Rotational levels of ¹³³Cs¹²C up to J = 80

For the ⁴Σ⁻ state of ¹³³Cs¹²C, with electron spin ignored, let ρ = r/(2.769 Å) > 0 be the scaled bond length and z = 1 − 1/ρ. At rotational quantum number J, in cm⁻¹,

H_J = 0.1998(−d²/dρ² + J(J + 1)/ρ²) + V, V = 110600z² − 99000z³ − 188000z⁴ − 61000z⁵ + 2800000z⁶.

The constant B = 0.1998 belongs to the reduced mass 11.006 u. V was fitted to B3LYP/def2-TZVPP energies from 2.42 to 3.35 Å (rms error 1 cm⁻¹ about its unrounded minimum) and made to keep a single well outside that range; the rounded numbers define H_J.

Bound the lowest eigenvalue E(J) for J ≤ 80, and the rotational constant B₀ = 0.1998⟨1/ρ²⟩ of the J = 0 state. All claims are about this model, not about experiment.

Bounds, including the coefficients of linear ones, the range of B₀'s percentage change and any figure marked "at least", are rounded outwards (lower ones down, upper ones up). Gaps and percentages come from the printed numbers.

By Sturm's theorem V ≥ 84040(z − 0.00033)² − 0.04 for all z < 1. The right side is Kratzer's potential, 84040/ρ² − 168024.5/ρ + 83984.5. Its 1/ρ² term joins the centrifugal one, leaving a Coulomb problem at any J. With g = 84040/0.1998 = 420620.621 and n = ½ + √(g + (J + ½)²),

E(J) ≥ 84040·0.99967²·(1 − g/n²) − 0.04.

At J = 0, n = 649.052905 and E ≥ 129.3; at J = 80, n = 654.029548 and E ≥ 1400.6. The curve 83800z², also under V and with its own g = 419419.419, gives a lower bound β on the next level when n is raised by 1.

Trial functions ρ^p exp(−bρ) have rational moments. For J = 0 take p = 741.7 and b = 740, so that (1483.4 − k)⟨zᵏ⁺¹⟩ = (3.4 − 2k)⟨zᵏ⟩ + k⟨zᵏ⁻¹⟩ and ⟨z⟩ = 0.00229, ⟨z²⟩ = 0.000676746, ⟨z³⟩ = 2.820×10⁻⁶, ⟨z⁴⟩ = 1.366×10⁻⁶, ⟨z⁵⟩ = 3.38×10⁻⁹ and ⟨z⁶⟩ = 4.61×10⁻⁹. The kinetic energy is 0.1998·740²/1482.4 = 73.8063 and ⟨V⟩ = 74.8482 − 0.2792 − 0.2569 − 0.0002 + 0.0129. The sum ε, rounded up below, is an upper bound, and with the variance σ² Temple's lower bound is ε − σ²/(β − ε).

J | Kratzer's bound | p | b | ε | σ² | β | Temple's bound
0 | 129.3 | 741.7 | 740 | 148.132 | 18.1 | 386.8 | 148.055
20 | 212.9 | 742.2 | 740 | 231.662 | 18.1 | 470.1 | 231.585
40 | 454.7 | 739.9 | 736 | 473.572 | 18.5 | 711 | 473.493
60 | 852.1 | 736.6 | 730 | 871.740 | 19.4 | 1106.8 | 871.656
80 | 1400.6 | 733.3 | 723 | 1422.654 | 20.3 | 1653.1 | 1422.565

At J = 80 the gap between the bounds, relative to the rotational energy 1275, is 1.7% with Kratzer's curve (200 ms) and 0.0070% with Temple's (70 ms, given β). Mixing in the powers ρ^(p−2) to ρ^(p+2) gives [1422.629722, 1422.629753], or 2.4×10⁻⁶% (4 ms, given β, p and b), and with ρ^(p−4) to ρ^(p+4) the gap is 7.8×10⁻⁸% (7 ms). Those nine functions give 148.110412 ≤ E(0) ≤ 148.110413, 231.640479 ≤ E(20) ≤ 231.640480, 473.549988 ≤ E(40) ≤ 473.549989, 871.716791 ≤ E(60) ≤ 871.716792 and 1422.629747 ≤ E(80) ≤ 1422.629748.

H_J is linear in λ = J(J + 1), so E is a minimum of linear functions and concave in λ. It lies above the chord from λ = 0 to 6480, and below the line given by the J = 0 trial function, whose ⟨1/ρ²⟩ is 1480²/(1483.4·1482.4). For all 81 values of J at once,

148.11 + 0.196685λ ≤ E(J) ≤ 148.132 + 0.19902λ.

At J = 40 (λ = 1640) this reads 470.6734 ≤ E ≤ 474.5248. The chord loses 2.9 there, against 19 for Kratzer's curve.

B₀ is the slope at λ = 0, so it lies between the slopes of the chords on either side. The operator is just as well defined for the unphysical λ = ±¼. Thirteen functions give E ≥ 148.060654384 at λ = −¼, E ≤ 148.110412766 at 0 and E ≥ 148.160171100 at ¼, so 0.19903333 ≤ B₀ ≤ 0.19903353. Zero-point motion thus changes the rotational constant of ¹³³Cs¹²C by −0.3838% to −0.3836%. Dunham's first-order estimate, with ω = 2√(0.1998·110600) and a₁ = −99000/110600 − 2, is B + 3B²(1 + a₁)/ω = 0.19903662, too high by at least 3.0×10⁻⁶.

Concavity also makes the rigid rotor E(0) + B₀λ an upper bound. Its certified excess, beside the usual centrifugal estimate (0.1998²/110600)λ², is:

J | excess | estimate
20 | [0.063930, 0.064017] | 0.063670
40 | [0.97508, 0.97542] | 0.97079
60 | [4.85560, 4.85635] | 4.8350
80 | [15.2166, 15.2180] | 15.1560

At J = 80 the estimate is too low by at least 0.060.

Gaps and ratios use the printed bounds unless stated. Intermediate decimals and uncertified values are each rounded from full precision.